Li₂He⁷⁺ as an isosceles triangle with an apex of 40°: a lower bound from the local energy, built term by term

An electron moves around these fixed nuclei, with positions (x, y, z) in bohr:
  1: charge 2 at (−0.82, 0, 0)
  2: charge 3 at (0.12, 0.34, 0)
  3: charge 3 at (0.12, −0.34, 0)
E is the ground-state energy. In atomic units, without the constant repulsion between the nuclei, H = −∇²/2 + V, where V is the sum over the nuclei of −(charge)/(distance from the nucleus). Write Δ for ∇².
A variational calculation with many Gaussians gives E ≈ −11.974 (computed). The task is to prove a lower bound without a basis set.

Terms that are alike share a coefficient, and are written as sums:
  Σ is over all the nuclei
  Σ_A is over nucleus 1
  Σ_B is over nuclei 2 and 3
  Σ_K is over the pair (2, 3), 0.68 apart
  Σ_L is over the pairs (1, 2) and (1, 3), 1.0 apart
  Σ_T is over the triple (1, 2, 3)
Inside a sum, a, b and d are the electron's distances from the first, second and third nucleus. So |∇a| = 1 and Δa = 2/a, and c = ∇a·∇b is the cosine of the angle between the directions to the two nuclei. Also r² = x² + y² + z².

The local energy of φ = exp(−S) is
  W = Hφ/φ = V + ΔS/2 − |∇S|²/2.
For any state ψ, integration by parts gives ⟨ψ|H − W|ψ⟩ = ∫|∇ψ − ψ∇φ/φ|²/2 ≥ 0, so E ≥ inf W (Barta's inequality). Here S must be finite inside the region. It may have cusps, but no kink across a surface, which would add a delta function to W. W is concave in the coefficients of S, so optimizing them is a convex problem with one constraint for each configuration, and only a few constraints are active. Adding a multiple of f to S changes W at the rate Δf/2 − ∇S·∇f. It can raise the best bound by at most its coefficient times the sum of these rates, weighted by the active constraints' Lagrange multipliers. Limits are for ε → 0⁺. Where W diverges, the constraint is that its leading coefficient is not negative, and the rates are those of that coefficient. The rates use the printed coefficients. Multipliers and optimized values are only computed. The multipliers add up to 1, apart from those where W diverges, and negligible ones are left out. “Proved” means that W ≥ the bound was verified for all configurations by interval arithmetic on boxes, with 1/r as a coordinate far away, and with each pole bounded through its coefficient. Proved bounds are rounded down, and the gaps and their percentages come from the bounds and E as printed.

Start with S = α Σ_A(a) + β Σ_B(a), a product of orbitals on all the nuclei. W's poles at the nuclei must not be negative, so α ≥ 2 and β ≥ 3. But far away all the ∇a are parallel, so |∇S|² tends to at least 64, and the best bound is only −32. S needs each cusp only near its own nucleus.

Each new term comes from a scan of simple ones, with additive constants sized from the variational calculation. Every candidate in turn is added, with all the coefficients roughly optimized, and one is picked by how close its bound comes to the computed E, with a penalty for a long formula. The other candidates shown are sampled afterwards, favouring those that gain, but leaving out any that beat it or nearly tie. Pairs of the candidates shown are tried too, though some may be skipped. A pair is kept only if it looks clearly better than those tried that include the term picked and have no tiny coefficient. The search also tries dropping a term that it added earlier, or changing any additive constant in it. These tries are reported only when they are adopted.

Round 1. About 170 candidates are tried for a term γf, including these:
  f = Σ_L(a/(0.5 + b)), Δf = Σ_L(2/(a(0.5 + b)) − 2a/(b(0.5 + b)²) − 2c/(0.5 + b)² + 2a/(0.5 + b)³).
  f = ln(0.2 Σ_A(exp(−2.5a)) + Σ_B(exp(−2.5a))).
  f = ln(Σ(1/(1 + a))), for which, with m for the sum, ∇m = Σ((−1/(1 + a)²)∇a), Δm = Σ(2/(1 + a)³ − 2/(a(1 + a)²)) and Δf = Δm/m − |∇m|²/m².
  f = Σ_A(a²/(1 + a)), Δf = Σ_A(6/(1 + a) − 6a/(1 + a)² + 2a²/(1 + a)³).
  f = Σ_B(a²/(1 + a)), Δf = Σ_B(6/(1 + a) − 6a/(1 + a)² + 2a²/(1 + a)³).
  f = Σ_L((a − b)²/(a + b)²), Δf = Σ_L(4(a − b)/(a(a + b)²) − 4(a − b)/(b(a + b)²) + 4(1 − c)/(a + b)² − 4(a − b)²/(a(a + b)³) − 4(a − b)²/(b(a + b)³) + 12(1 + c)(a − b)²/(a + b)⁴).
With all the coefficients optimized again:
  f | best γ | bound
  Σ_L(a/(0.5 + b)) | −1.2 | −16.63
  ln(0.2 Σ_A(exp(−2.5a)) + Σ_B(exp(−2.5a))) | −1.3 | −12.34
  ln(Σ(1/(1 + a))) | −11 | −14.56
  Σ_A(a²/(1 + a)) | −0.26 | −29.98
  Σ_B(a²/(1 + a)) | −5.3 | −22.15
  Σ_L((a − b)²/(a + b)²) | −0.81 | −16.90
Keep ln(0.2 Σ_A(exp(−2.5a)) + Σ_B(exp(−2.5a))), so that S = α Σ_A(a) + β Σ_B(a) + γ ln(0.2 Σ_A(exp(−2.5a)) + Σ_B(exp(−2.5a))).
With γ = −1.294, β = 0.4 and α = 0.24, E ≥ −12.36 is proved, which leaves a gap of 0.39 to the computed E.
At the optimum, the active constraints are:
  (1) (−0.38, 0, 0.13), 0.46 from nucleus 1: multiplier 0.38
  (2) (0.27, 0.42, 0), 0.17 from nucleus 2: multiplier 0.32
  (3) (0.41, 0, 0), 0.45 from nuclei 2 and 3: multiplier 0.3

Round 2. About 170 candidates are tried for a term δf, including these:
  f = z²/√(0.5 + r²), Δf = −7z²/((0.5 + r²)√(0.5 + r²)) + 3r²z²/((0.5 + r²)²√(0.5 + r²)) + 2/√(0.5 + r²).
  f = Σ_K((a − b)⁴), Δf = Σ_K(8(a − b)³/a − 8(a − b)³/b + 24(1 − c)(a − b)²).
  f = ln(Σ(exp(−1.5a))), for which, with m for the sum, ∇m = Σ((−1.5 exp(−1.5a))∇a), Δm = Σ((2.25 − 3/a) exp(−1.5a)) and Δf = Δm/m − |∇m|²/m².
  f = Σ_L(a/(a + b)), Δf = Σ_L(2/(a(a + b)) − 2(2 + c)/(a + b)² − 2a/(b(a + b)²) + 4a(1 + c)/(a + b)³).
With all the coefficients optimized again:
  f | rates at (1), (2), (3) | weighted sum | best δ | bound
  z²/√(0.5 + r²) | 0.86, 1.2, 1.2 | 1.1 | 0.027 | −12.32
  Σ_K((a − b)⁴) | 0, −1.7, 0 | −0.54 | no gain (meaning under about 1% of what is left to gain)
  ln(Σ(exp(−1.5a))) | −0.95, −0.40, 0.51 | −0.34 | −0.22 | −12.31
  Σ_L(a/(a + b)) | 4.6, −0.71, −0.43 | 1.4 | 0.12 | −12.25
Keep Σ_L(a/(a + b)), so that S = α Σ_A(a) + β Σ_B(a) + γ ln(0.2 Σ_A(exp(−2.5a)) + Σ_B(exp(−2.5a))) + δ Σ_L(a/(a + b)).
With δ = 0.12, γ = −1.3, β = 0.425 and α = 0.17, E ≥ −12.26 is proved, which leaves a gap of 0.29.
At the optimum, the active constraints are:
  (1) (−0.04, 0, 0.31), 0.49 from nuclei 2 and 3: multiplier 0.56
  (2) (0.39, 0, 0), 0.43 from nuclei 2 and 3: multiplier 0.21
  (3) (0.2, 0.42, 0), 0.11 from nucleus 2: multiplier 0.12
  (4) (−1.02, 0, 0), 0.20 from nucleus 1: multiplier 0.11

Round 3. About 160 candidates are tried for a term ηf, including these:
  f = ln(0.03 Σ_A(exp(−4a)) + Σ_B(exp(−4a))).
  f = y²/(0.2 + r²), Δf = 2/(0.2 + r²) − 14y²/(0.2 + r²)² + 8r²y²/(0.2 + r²)³.
  f = Σ_T(abd/(a + b + d)³).
  f = ln(Σ(1/(0.2 + a)⁴)), for which, with m for the sum, ∇m = Σ((−4/(0.2 + a)⁵)∇a), Δm = Σ(20/(0.2 + a)⁶ − 8/(a(0.2 + a)⁵)) and Δf = Δm/m − |∇m|²/m².
  f = 1/Σ(a), for which, with m for the sum, ∇m = Σ((1)∇a), Δm = Σ(2/a) and Δf = 2|∇m|²/m³ − Δm/m².
With all the coefficients optimized again:
  f | rates at (1), (2), (3), (4) | weighted sum | best η | bound
  ln(0.03 Σ_A(exp(−4a)) + Σ_B(exp(−4a))) | 3.5, 2.4, −17, 6.5 | 1.1 | 0.20 | −12.170
  y²/(0.2 + r²) | 3.4, 2.8, −5.2, 0.81 | 2.0 | 0.071 | −12.165
  Σ_T(abd/(a + b + d)³) | −0.13, −0.040, 0.27, −0.021 | −0.051 | −0.22 | −12.242
  ln(Σ(1/(0.2 + a)⁴)) | 12, 13, −41, 5.9 | 5.2 | 0.0019 | −12.242
  1/Σ(a) | 0.070, 0.71, 0.88, 1.4 | 0.45 | 0.085 | −12.219
Keep y²/(0.2 + r²), so that S = α Σ_A(a) + β Σ_B(a) + γ ln(0.2 Σ_A(exp(−2.5a)) + Σ_B(exp(−2.5a))) + δ Σ_L(a/(a + b)) + ηy²/(0.2 + r²).
With η = 0.07, δ = 0.23, γ = −1.41, β = 0.34 and α = 0.1, E ≥ −12.173 is proved, which leaves a gap of 0.20.
At the optimum, the active constraints are:
  (1) (0.07, 0, 0.26), 0.43 from nuclei 2 and 3: multiplier 0.62
  (2) (0.09, 0.53, 0), 0.19 from nucleus 2: multiplier 0.32
  (3) (−1.09, 0.11, 0), 0.29 from nucleus 1: multiplier 0.06

Round 4. About 160 candidates are tried for a term ζf, including these:
  f = Σ_A(a²/(1 + a)).
  f = Σ_L(ln(0.2 + (a − b)²)), Δf = Σ_L(4(a − b)/(a(0.2 + (a − b)²)) − 4(a − b)/(b(0.2 + (a − b)²)) + 4(1 − c)/(0.2 + (a − b)²) + 8(a − b)²(c − 1)/(0.2 + (a − b)²)²).
  f = Σ_L(1/(0.5 + ab)), Δf = Σ_L(−2a/(b(0.5 + ab)²) − 2b/(a(0.5 + ab)²) − 2c/(0.5 + ab)² + 2a²/(0.5 + ab)³ + 2b²/(0.5 + ab)³ + 4abc/(0.5 + ab)³).
  f = x²/(0.5 + r²), Δf = 2/(0.5 + r²) − 14x²/(0.5 + r²)² + 8r²x²/(0.5 + r²)³.
With all the coefficients optimized again:
  f | rates at (1), (2), (3) | weighted sum | best ζ | bound
  Σ_A(a²/(1 + a)) | 0.54, −0.52, 0.12 | 0.18 | 0.78 | −12.089
  Σ_L(ln(0.2 + (a − b)²)) | −2.2, 2.1, −8.6 | −1.2 | −0.0023 | −12.163
  Σ_L(1/(0.5 + ab)) | 0.35, 3.5, 10 | 1.9 | 0.045 | −12.119
  x²/(0.5 + r²) | 1.7, 1.3, −2.7 | 1.3 | 0.013 | −12.152
Keep Σ_A(a²/(1 + a)), so that S = α Σ_A(a) + β Σ_B(a) + γ ln(0.2 Σ_A(exp(−2.5a)) + Σ_B(exp(−2.5a))) + δ Σ_L(a/(a + b)) + ηy²/(0.2 + r²) + ζ Σ_A(a²/(1 + a)).
With ζ = 0.8, η = 0.075, δ = 0.34, γ = −1.425, β = 0.3701 and α = −0.53, E ≥ −12.094 is proved, which leaves a gap of 0.12.
At the optimum, the active constraints are:
  (1) (0.44, 0, 0), 0.47 from nuclei 2 and 3: multiplier 0.28
  (2) (−0.075, 0.174, 0), 0.26 from nucleus 2: multiplier 0.28
  (3) (0.19, 0.56, 0), 0.23 from nucleus 2: multiplier 0.23
  (4) (−0.53, 0, 0.43), 0.52 from nucleus 1: multiplier 0.21
  (5) (0.12 + ε, 0.34, 0), on nucleus 2: εW → β − 2.08γ − δ − 3 (to three digits), multiplier 0.37

Round 5. About 150 candidates are tried for a term κf, including these:
  f = x²y²/(0.2 + r²)³, Δf = 2x²/(0.2 + r²)³ + 2y²/(0.2 + r²)³ − 66x²y²/(0.2 + r²)⁴ + 48r²x²y²/(0.2 + r²)⁵.
  f = x²y²/(0.2 + r²)², Δf = 2x²/(0.2 + r²)² + 2y²/(0.2 + r²)² − 44x²y²/(0.2 + r²)³ + 24r²x²y²/(0.2 + r²)⁴.
  f = 1/Σ(a).
  f = Σ_L(ln(a + b)), Δf = Σ_L(2/(a(a + b)) + 2/(b(a + b)) − 2(1 + c)/(a + b)²).
  f = ln(Σ(1/(1 + a²))), for which, with m for the sum, ∇m = Σ((−2a/(1 + a²)²)∇a), Δm = Σ(8a²/(1 + a²)³ − 6/(1 + a²)²) and Δf = Δm/m − |∇m|²/m².
  f = x²/(0.5 + r²).
With all the coefficients optimized again:
  f | rates at (1), (2), (3), (4), (5) | weighted sum | best κ | bound
  x²y²/(0.2 + r²)³ | 3.2, 0.49, −0.10, 0.95, 0 | 1.2 | 0.0067 | −12.083
  x²y²/(0.2 + r²)² | 1.2, 0.23, −0.16, 0.63, 0 | 0.50 | 0.010 | −12.086
  1/Σ(a) | 0.949, −2.69, 1.57, 0.877, −0.354 | −0.073 | no gain
  Σ_L(ln(a + b)) | −3.56, 8.31, −5.17, −2.02, 1.00 | 0.087 | no gain
  ln(Σ(1/(1 + a²))) | 0.080, −1.9, 0.94, 0.65, 0 | −0.16 | −0.44 | −12.053
  x²/(0.5 + r²) | −3.7, 1.2, 0.61, −1.5, 0 | −0.87 | −0.0080 | −12.084
Keep ln(Σ(1/(1 + a²))), so that S = α Σ_A(a) + β Σ_B(a) + γ ln(0.2 Σ_A(exp(−2.5a)) + Σ_B(exp(−2.5a))) + δ Σ_L(a/(a + b)) + ηy²/(0.2 + r²) + ζ Σ_A(a²/(1 + a)) + κ ln(Σ(1/(1 + a²))).
With κ = −0.44, ζ = 0.6, η = 0.107, δ = 0.192, γ = −1.48, β = 0.111 and α = −0.414, E ≥ −12.056 is proved, which leaves a gap of 0.082.
At the optimum, the active constraints with the largest multipliers are:
  (1) (−0.075, 0.185, 0), 0.25 from nucleus 2: multiplier 0.31
  (2) (−0.19, 0, 0.6), 0.76 from nuclei 2 and 3: multiplier 0.25
  (3) (0.547, 0, 0), 0.55 from nuclei 2 and 3: multiplier 0.25
  (4) (0.14, 0.47, 0), 0.13 from nucleus 2: multiplier 0.17

Round 6. About 140 candidates are tried for a term νf, including these:
  f = Σ_A(ln(0.05 + a²)), Δf = Σ_A(6/(0.05 + a²) − 4a²/(0.05 + a²)²).
  f = Σ_K(ln(0.5 + (a − b)²)), Δf = Σ_K(4(a − b)/(a(0.5 + (a − b)²)) − 4(a − b)/(b(0.5 + (a − b)²)) + 4(1 − c)/(0.5 + (a − b)²) + 8(a − b)²(c − 1)/(0.5 + (a − b)²)²).
  f = ln(0.5 Σ_A(exp(−4a)) + Σ_B(exp(−4a))).
  f = Σ_A(1/(0.2 + a²)), Δf = Σ_A(8a²/(0.2 + a²)³ − 6/(0.2 + a²)²).
With all the coefficients optimized again:
  f | best ν | bound
  Σ_A(ln(0.05 + a²)) | −0.13 | −12.051
  Σ_K(ln(0.5 + (a − b)²)) | 0.040 | −12.046
  ln(0.5 Σ_A(exp(−4a)) + Σ_B(exp(−4a))) | 0.053 | −12.037
  Σ_A(1/(0.2 + a²)) | 0.020 | −12.050
Keep ln(0.5 Σ_A(exp(−4a)) + Σ_B(exp(−4a))), so that S = α Σ_A(a) + β Σ_B(a) + γ ln(0.2 Σ_A(exp(−2.5a)) + Σ_B(exp(−2.5a))) + δ Σ_L(a/(a + b)) + ηy²/(0.2 + r²) + ζ Σ_A(a²/(1 + a)) + κ ln(Σ(1/(1 + a²))) + ν ln(0.5 Σ_A(exp(−4a)) + Σ_B(exp(−4a))).
With ν = 0.05, κ = −0.43, ζ = 0.54, η = 0.1, δ = 0.192, γ = −1.58, β = 0.0876 and α = −0.364, E ≥ −12.039 is proved, which leaves a gap of 0.065.

So far, S = −0.364 Σ_A(a) + 0.0876 Σ_B(a) − 1.58 ln(0.2 Σ_A(exp(−2.5a)) + Σ_B(exp(−2.5a))) + 0.192 Σ_L(a/(a + b)) + 0.1y²/(0.2 + r²) + 0.54 Σ_A(a²/(1 + a)) − 0.43 ln(Σ(1/(1 + a²))) + 0.05 ln(0.5 Σ_A(exp(−4a)) + Σ_B(exp(−4a)))
gives E ≥ −12.039. The gap is 0.54% of the binding energy, −E.

The search went further. Those steps are left out, as each gained little or was not proved, but they did lead to a better bound. The best one proved is E ≥ −12.031, which leaves a gap of 0.057, and comes from
  S = −0.417 Σ_A(a) + 0.088 Σ_B(a) − 1.589 ln(0.2 Σ_A(exp(−2.5a)) + Σ_B(exp(−2.5a))) + 0.212 Σ_L(a/(a + b)) + 0.11y²/(0.2 + r²) + 0.6 Σ_A(a²/(1 + a)) − 0.42 ln(Σ(1/(1 + a²))) + 0.05 ln(0.5 Σ_A(exp(−4a)) + Σ_B(exp(−4a))) − 0.003y²/(0.05 + r²).